Freezing one spin at a time: a lower bound for a 10-site piece of the triangular lattice in the Hubbard model

The sites, with one orbital each, lie on a triangular grid:

 1   2           3   4
   5   6   7   8
         9  10

The 14 nearest-neighbour bonds are 1–2, 3–4, 5–6–7–8, 9–10, 1–5, 2–5, 2–6, 3–8, 6–9, 7–9, 7–10 and 8–10. The Hamiltonian is H = −t Σ hᵢⱼ + U Σ nᵢ↑nᵢ↓, where hᵢⱼ = Σσ (c†ᵢσ cⱼσ + h.c.) hops along a bond. Here t = 1 and U = 4, so energies are in units of t.

We bound E₀, the lowest energy of this finite lattice model with 10 electrons, from below using only 10×10 matrices.

Bounds are rounded outwards (lower ones down, upper ones up), unless marked “about”. Gaps and percentages come from the printed numbers.

The one-electron levels are −3.202, −2.320, −1.288, −0.363, 0.309, 1 (three times), 1.865 and 2, so 10 free electrons close a shell below a gap of 0.691. Minimizing the one-body part and the interaction separately gives about −13.73. From above, the best determinant found, which breaks spin symmetry with |n↑ − n↓| up to 0.87, gives −5.063 and a Lanczos vector of spin 0 over 63,504 determinants gives E₀ ≤ −6.010, a correlation energy of 0.947.

Every multiplet has a state with five electrons of each spin. Write H = H↑ + H↓, where H↑ has the up spins' one-body terms and half of the interaction. The down electrons don't move in H↑ (a Falicov–Kimball model), so its minimum is found by freezing them on five sites, raising those by 2, and filling the lowest five levels. H↓ has the same minimum. There are 252 patterns, in 182 symmetry classes, and all were bounded in interval arithmetic in <0.01 s. These are the lowest eight and the highest two. A bond is cut if just one of its ends holds a frozen electron.

frozen on | equivalent patterns | bonds cut | moving electrons there | energy ≥
{2, 3, 5, 7, 10} | 1 | 11 | 1.00 | −3.9815
{2, 3, 5, 7, 9} | 1 | 11 | 1.00 | −3.9218
{2, 5, 7, 8, 9} | 1 | 10 | 0.98 | −3.8447
{2, 4, 5, 7, 10} | 1 | 10 | 1.01 | −3.8430
{2, 3, 6, 7, 10} | 2 | 10 | 0.98 | −3.7437
{2, 5, 7, 9, 10} | 1 | 8 | 1.20 | −3.7166
{2, 3, 5, 9, 10} | 1 | 10 | 1.05 | −3.6848
{1, 2, 3, 7, 9} | 2 | 10 | 1.03 | −3.6843
{3, 4, 6, 8, 9} | 1 | 7 | not unique | −2.4336
{1, 3, 4, 8, 10} | 1 | 5 | not unique | −2.3603

With {2, 3, 5, 7, 10} frozen, the filled levels are −2.374, −1.299, −0.679, −0.189 and 0.560, and the next is 2.214. No pattern cuts more than its 11 bonds. Before rounding, the filled levels add up to the table's first energy, so E₀ ≥ 2×(−3.9815) = −7.9630. That closes 75% of the distance from −13.73 to the upper bound and leaves 206% of the correlation energy.

Nothing yet makes the frozen and the moving electrons share one density, as the two spins do at Sᶻ = 0 in any multiplet. Adding Σ wᵢ(nᵢ↑ − nᵢ↓) to H↑ and subtracting it from H↓ leaves H unchanged, and keeps the halves mirror images. A moving electron now pays wᵢ and a frozen one −wᵢ. The table gives mean densities per spin and site for the pattern above, each rounded on its own, and tuned values of w, with w₁ = 0.

equivalent sites | frozen | moving | trial state | w
1 | 0 | 0.82 | 0.48 | 0
2, 5 | 1 | 0.20 | 0.53 | −0.07
3 | 1 | 0.19 | 0.51 | −0.02
4 | 0 | 0.88 | 0.51 | 0.06
6 | 0 | 0.76 | 0.50 | 0.09
7 | 1 | 0.19 | 0.43 | −0.13
8 | 0 | 0.77 | 0.52 | 0.04
9 | 0 | 0.77 | 0.51 | 0.02
10 | 1 | 0.21 | 0.47 | 0

lowest patterns now | bonds cut | filled levels' sum ≥ | Σw over the pattern | energy ≥
{1, 3, 6, 7, 10} | 11 | −3.6485 | −0.06 | −3.5885
{1, 4, 6, 7, 10} | 10 | −3.5669 | 0.02 | −3.5869
{2, 3, 6, 7, 10} | 10 | −3.7141 | −0.13 | −3.5841
{2, 3, 5, 7, 10} | 11 | −3.8727 | −0.29 | −3.5827
{2, 4, 6, 7, 10} | 9 | −3.6324 | −0.05 | −3.5824
{1, 4, 6, 8, 9} | 11 | −3.3709 | 0.21 | −3.5809

So E₀ ≥ 2×(−3.5885) = −7.1770, and the gap shrinks by 40%, to 123% of the correlation energy. For other U and electron numbers N the same steps give:

U | N | a lowest pattern at w = 0 | bonds cut | E₀ ≥ | with tuned w | E₀ ≤ (determinant)
−4 | 10 | {1, 4, 6, 8, 9} | 11 | −27.963 | −27.315 | −25.717
0.5 | 10 | {2, 3, 5, 7, 10} | 11 | −12.774 | −12.473 | −12.408
2 | 10 | {2, 3, 5, 7, 10} | 11 | −10.352 | −9.497 | −8.526
8 | 10 | {2, 3, 5, 7, 10} | 11 | −5.104 | −4.697 | −2.699
16 | 10 | {2, 3, 5, 7, 10} | 11 | −2.775 | −2.643 | −1.370
4 | 4 | {3, 4} | 1 | −10.960 | −9.813 | −9.162
4 | 6 | {1, 4, 10} | 6 | −11.831 | −11.337 | −10.090
4 | 8 | {1, 2, 7, 10} | 8 | −10.555 | −10.399 | −8.693
4 | 12 | {2, 5, 6, 7, 8, 10} | 6 | −1.874 | −1.098 | 0.928
4 | 14 | {3, 4, 6, 7, 8, 9, 10} | 2 | 6.809 | 7.400 | 8.533
4 | 16 | {1, 2, 3, 6, 7, 8, 9, 10} | 4 | 16.546 | 17.195 | 17.879